Intensity-dependent Rabi model with a Kerr term: can a converged truncation be trusted?

A doublet (σz = ±1, σ₊ = σ₋† = |↑⟩⟨↓|) couples to an untruncated oscillator a. In units of a's quantum,
H = a†a + 6σz + 0.0002a†²a² + 0.45(a√(a†a) + √(a†a)a†)(σ₊ + σ₋).
Among the states that H connects to |0,↓⟩ (no quanta), the lowest level seems to settle when a few are kept. Is that plateau the sector's ground energy?

Bounds are rounded outwards (lower ones down, upper ones up). Gaps and percentages come from the printed numbers, and the percentage for the plateau is rounded up.

a√(a†a)σ₊ annihilates |0,↓⟩, and √(a†a)a†σ₊ and √(a†a)a†σ₋ alternately generate |0,↓⟩, |1,↑⟩, |2,↓⟩, |3,↑⟩, |4,↓⟩, …. In this chain d(n) = ⟨n|H|n⟩ and β(n) = ⟨n−1|H|n⟩², counting sites from 0.
|2j,↓⟩: d(2j) = 2j − 6 + 0.0002(2j)(2j−1) = 0.0008j² + 1.9996j − 6, β(2j) = 0.2025(2j)².
|2j+1,↑⟩: d(2j+1) = (2j+1) + 6 + 0.0002(2j+1)(2j) = 0.0008j² + 2.0004j + 7, β(2j+1) = 0.2025(2j+1)².
Thus d = −6, 7, −3.9996, 9.0012, −1.9976, 11.004, 0.006, 13.0084, … and β = 0, 0.2025, 0.81, 1.8225, 3.24, 5.0625, 7.29, 9.9225, ….

Cut after sites 1, 2, 3, 4, 6 and 8, the chain gives the upper bounds −6.01555830, −6.01605313, −6.01608588, −6.01608787, −6.01608806 and −6.01608806.

Further along, a flat wave of alternating sign has about this energy:
n | (d(n) + d(n+1))/2 | β(n+1) | β(n+2) | mean d minus both √β
2 | 2.5008 | 1.8225 | 3.24 | −0.649
4 | 4.5032 | 5.0625 | 7.29 | −0.447
10 | 10.52 | 24.5025 | 29.16 | 0.170
20 | 20.58 | 89.3025 | 98.01 | 1.23
40 | 40.82 | 340.4025 | 357.21 | 3.47
100 | 102.5 | 2065.7025 | 2106.81 | 11.2
200 | 208.5 | 8181.2025 | 8262.81 | 27.2
400 | 432.5 | 32562.2025 | 32724.81 | 71.2

For any weight q > 0, a link can lower the energy by at most qψ(n)² + (β/q)ψ(n−1)², by a completed square. So H ≥ diag R, with R(n) = d(n) − q(n) − β(n+1)/q(n+1) and q(0) = 0. The weights q(2j) = 0.6(2j) and q(2j+1) = 0.75(2j+1) give
R(2j) = 0.0008j² + 1.9996j − 6 − 0.6(2j) − 0.27(2j+1) = 0.0008j² + 0.2596j − 6.27,
R(2j+1) = 0.0008j² + 2.0004j + 7 − 0.75(2j+1) − 0.3375(2j+2) = 0.0008j² − 0.1746j + 5.575.
So the lowest energy is E ≥ R(0) = −6.27.

Now keep up to 6 sites exact. For the tail, q(2j) = 0.5(2j) and q(2j+1) = 0.625(2j+1) give
R(2j) = 0.0008j² + 1.9996j − 6 − 0.5(2j) − 0.324(2j+1) = 0.0008j² + 0.3516j − 6.324,
R(2j+1) = 0.0008j² + 2.0004j + 7 − 0.625(2j+1) − 0.405(2j+2) = 0.0008j² − 0.0596j + 5.565.
Beyond site 5, R(n) ≥ R(6) = −5.262 ≥ x = −6.0161, so there the pivots of H − x, eliminated inwards by p(n) = d(n) − x − β(n+1)/p(n+1), are at least q(n). From q(6) = 3, rounding down:
p(5): 17.0201 − 7.29/3 → 14.5901
p(4): 4.0185 − 5.0625/14.5901 → 3.67151
p(3): 15.0173 − 3.24/3.67151 → 14.13482
p(2): 2.0165 − 1.8225/14.13482 → 1.88756
p(1): 13.0161 − 0.81/1.88756 → 12.58697
p(0): 0.0161 − 0.2025/12.58697 → 0.00001
All are positive, so E ≥ −6.0161. Each row below is a separate certificate, whose pivots keep more digits than the worked ones. With S = d(0) − E ≈ 0.0161:
last site kept | lower (pivots) | upper (chain cut there) | gap/S | time
1 | −6.0166 | −6.0155 | 0.068 | 4 ms
2 | −6.01655 | −6.01605 | 0.031 | 5 ms
3 | −6.0160902 | −6.0160858 | 2.7e-4 | 5 ms
4 | −6.0160894 | −6.0160878 | 9.9e-5 | 3 ms
5 | −6.016088078 | −6.016088046 | 2.0e-6 | 4 ms

So the plateau is the lowest level, to within 0.0002% of S. The last trial state peaks on site 0, |0,↓⟩, with ⟨a†a⟩ ≈ 0.00187 and ⟨σz⟩ ≈ −0.997 (uncertified). The first bound is short by 1577% of S.